The vorticity at which a superconducting ring nucleates in a non-uniform field

The linearized Ginzburg–Landau operator H = (−i∇ − A)² acts on the continuum ring 2/3 < r < 1, with ∂ψ/∂r = 0 at r = 2/3 and ∂ψ/∂r = 0 at r = 1. The field is B = −4 + 4r², in the hole too, so A_φ = −2r + r³. Which angular factor e^(imφ) has the lowest level E, and what is E?

Bounds, including those on the potential, are rounded outwards (lower ones down, upper ones up). Gaps come from the printed numbers.

The enclosed flux is Φ = −2r² + r⁴ quanta, and sector m has the potential (m − Φ)²/r². Since −1 ≤ Φ ≤ −56/81, any m < −1 or m > 0 has a higher potential everywhere than the nearer of those two, and can't be lowest. Put r = 2/3 + (1/3)x and call the radial function f(x). For f > 0 obeying the boundary conditions, a sector's lowest level lies within the range of Hf/f (Barta). When its numerator and denominator are expanded in x^j(1 − x)^(n − j), with n the larger degree, Hf/f is a weighted mean of the ratios of their coefficients. Numerical solutions suggest separating the sectors at 0.7.

The potential alone exceeds 0.9 for m = 0.

m = −1: Hf = [−(26244 + 26244x + 6561x²)f″ − (13122 + 6561x)f′ + (625 − 2000x + 1900x² − 80x³ − 554x⁴ + 16x⁵ + 76x⁶ + 16x⁷ + x⁸)f]/(2916 + 2916x + 729x²), with f′(1) = 0 and f′(0) = 0.
  f = 1, f′ = 0,
  Hf/f = (625 − 2000x + 1900x² − 80x³ − 554x⁴ + 16x⁵ + 76x⁶ + 16x⁷ + x⁸)/(2916 + 2916x + 729x²).
The ratios are 625/2916 ≈ 0.21, 3000/26244 ≈ 0.11, 5400/102789 ≈ 0.05, 4320/228906 ≈ 0.02, 1296/317115 ≈ 0.004, 0/279936 ≈ 0.00, 0/153819 ≈ 0.00, 0/48114 ≈ 0.00, 0/6561 ≈ 0.00, all below 0.7.

So the ground state has m = −1. Polynomials fitted to flatten Hf/f about the numerical energies, checked exactly, for it and for m = 0, which lies about 1.10 higher:
degree | E ≥ | E ≤ | m = 0 level ≥ | ≤ | E's gap/splitting | seconds
3 | −0.01 | 0.13 | 1.03 | 1.19 | 0.13 | 0.02
4 | 0.017 | 0.056 | 1.1313 | 1.1329 | 0.035 | 0.02
6 | 0.03581 | 0.03645 | 1.13196 | 1.13208 | 5.8e-4 | 0.02
8 | 0.036118 | 0.036131 | 1.13201881 | 1.13201948 | 1.2e-5 | 0.03
11 | 0.036124776 | 0.036124800 | 1.13201914496 | 1.13201914582 | 2.2e-8 | 0.05

The candidate sectors' lowest levels are about 0.036 (m = −1) and 1.132 (m = 0).

The lowest sector as B is scaled:
factor | m | lower | upper
0.3 | 0 | 0.1018 | 0.1019
0.55 | 0 | 0.3424 | 0.3425
0.85 | −1 | 0.1052 | 0.1053
1 | −1 | 0.0361 | 0.0362
1.1 | −1 | 0.0183 | 0.0184
So E is lower at factor 0.85 than at 0.55, although the field is stronger.